Consistent marginals for the spin-(3/2, ½) Heisenberg dimerized J₁–J₂ chain with a field along z

Each cell n ∈ ℤ has spins aₙ and bₙ of lengths 3/2 and ½ (ħ = 1), and

H = Σₙ [aₙ·bₙ + 0.75 bₙ·aₙ₊₁ + 2 (aₙ·aₙ₊₁ + bₙ·bₙ₊₁) − 0.5 (aᶻₙ + bᶻₙ)].

Bound the ground-state energy per cell, e, by requiring a cluster's density matrix to look translation invariant.

Gaps and percentages come from the printed, rounded numbers, unless stated otherwise.

On the consecutive sites a₁, b₁, a₂, b₂, a₃, b₃ (written a₁…b₃), sharing each term equally among its copies gives

K = (1/3) (a₁·b₁ + a₂·b₂ + a₃·b₃) + (3/8) (b₁·a₂ + b₂·a₃) + a₁·a₂ + a₂·a₃ + b₁·b₂ + b₂·b₃ − (1/6) (aᶻ₁ + aᶻ₂ + aᶻ₃ + bᶻ₁ + bᶻ₂ + bᶻ₃),

whose translates add up to H. The lowest sectors of K begin at −7.278 for total Sᶻ = 0 (92 states), −7.4443 for 1 (84) and −7.246 for 2 (63). So e ≥ −7.445 (bounds are verified and rounded outwards). Averaged over translations, the true state has the same reduced density matrix (marginal) on a₁…b₂ and a₂…b₃, and minimizing ⟨K⟩ under that condition raises the bound to −7.081. To see what matters, each row below requires one more operator to have the same mean on all its copies in the cluster. Each was picked for its gain and simplicity, from up to 13 tried at that step. Any last rows that gained almost nothing are left out.

operator | copies' means in the previous optimal density matrix | e ≥ | part of the full gain so far | lost if only this row is dropped (from unrounded values)
aᶻₙ | 0.99, −0.75, 1.00 | −7.298 | 40% | 59%
aₙ·bₙ | −0.59, −0.29, −0.86 | −7.172 | 75% | 50%
bᶻₙ | 0.31, −0.14, 0.28 | −7.110 | 92% | 17%

The multipliers of these conditions add terms that cancel between translates. Rounded, they give the certificate

K′ = 0.15 a₁·b₁ + 0.85 a₂·b₂ + 0.375 b₁·a₂ + 0.375 b₂·a₃ + a₁·a₂ + a₂·a₃ + b₁·b₂ + b₂·b₃ − 0.1 aᶻ₁ − 0.3 aᶻ₂ − 0.1 aᶻ₃ − 0.05 bᶻ₁ − 0.35 bᶻ₂ − 0.1 bᶻ₃.

The lowest sectors of K′ begin at −7.1202 for total Sᶻ = −2, −7.1212 for −1 and −7.116 for 0. So e ≥ −7.122. The last row's −7.110 uses the multipliers before rounding, and the full −7.081 uses all the conditions, in separate certificates.

Matrix-product states of bond dimension χ give e ≤ −6.174 (χ = 2), −6.477 (χ = 4), −6.633 (χ = 8), −6.670 (χ = 16) and −6.683 (χ = 32). The best product state found has −5.212, so the correlation energy is about 1.471. The table's three lower bounds impose no condition, equal means for the terms of H, and equal marginals. The gap from the third to −6.683 is given relative to the correlation energy.

best cluster tried of each length | states | no condition | terms of H | marginals | gap | time
a₁…b₂ | 64 | −9.019 | −9.019 | −9.019 | 159% | 0.3 s
a₁…a₃ | 256 | −7.815 | −7.535 | −7.527 | 57% | 0.1 s
a₁…b₃ | 512 | −7.445 | −7.109 | −7.081 | 27% | 0.5 s
b₁…b₄ | 1024 | −7.455 | −7.096 | −7.062 | 26% | 4 s

Hence −7.062 ≤ e ≤ −6.683. The lower bound comes from the marginals on b₁…b₄, by a separate certificate that is not printed. On b₁…b₄, operators outside H close 8% of the gap left at −7.096.

uncertified mean | optimum on 6 spins | on 7 | trial state
aₙ·bₙ | −0.392 | −0.358 | −0.576
bₙ·aₙ₊₁ | 0.320 | 0.294 | 0.444
aₙ·aₙ₊₁ | −2.975 | −2.978 | −2.791
bₙ·bₙ₊₁ | −0.479 | −0.482 | −0.417
aᶻₙ | 0.019 | 0.009 | 0.026
bᶻₙ | 0.022 | 0.002 | 0.022

The optimum has entropy 2.82 bits on a₁…b₃ but 3.38 on a₁…b₂, a drop that no translation-invariant state can have. On b₁…b₄ the drop is 1.2 bits.

With coefficient g on O = aᶻₙ + bᶻₙ, equal marginals within a₁…b₃ and freshly optimized trial states with χ ≤ 16 give:

g | e ≥ | e ≤ | product state | gap | ⟨O⟩ at the optimum | in the trial state
−0.25 | −7.074 | −6.660 | −5.194 | 28% | 0.018 | 0.026
−0.5 | −7.081 | −6.670 | −5.212 | 28% | 0.041 | 0.054
−0.75 | −7.095 | −6.687 | −5.243 | 28% | 0.069 | 0.085
−1 | −7.117 | −6.712 | −5.286 | 28% | 0.102 | 0.118
−1.5 | −7.185 | −6.789 | −5.409 | 29% | 0.174 | 0.188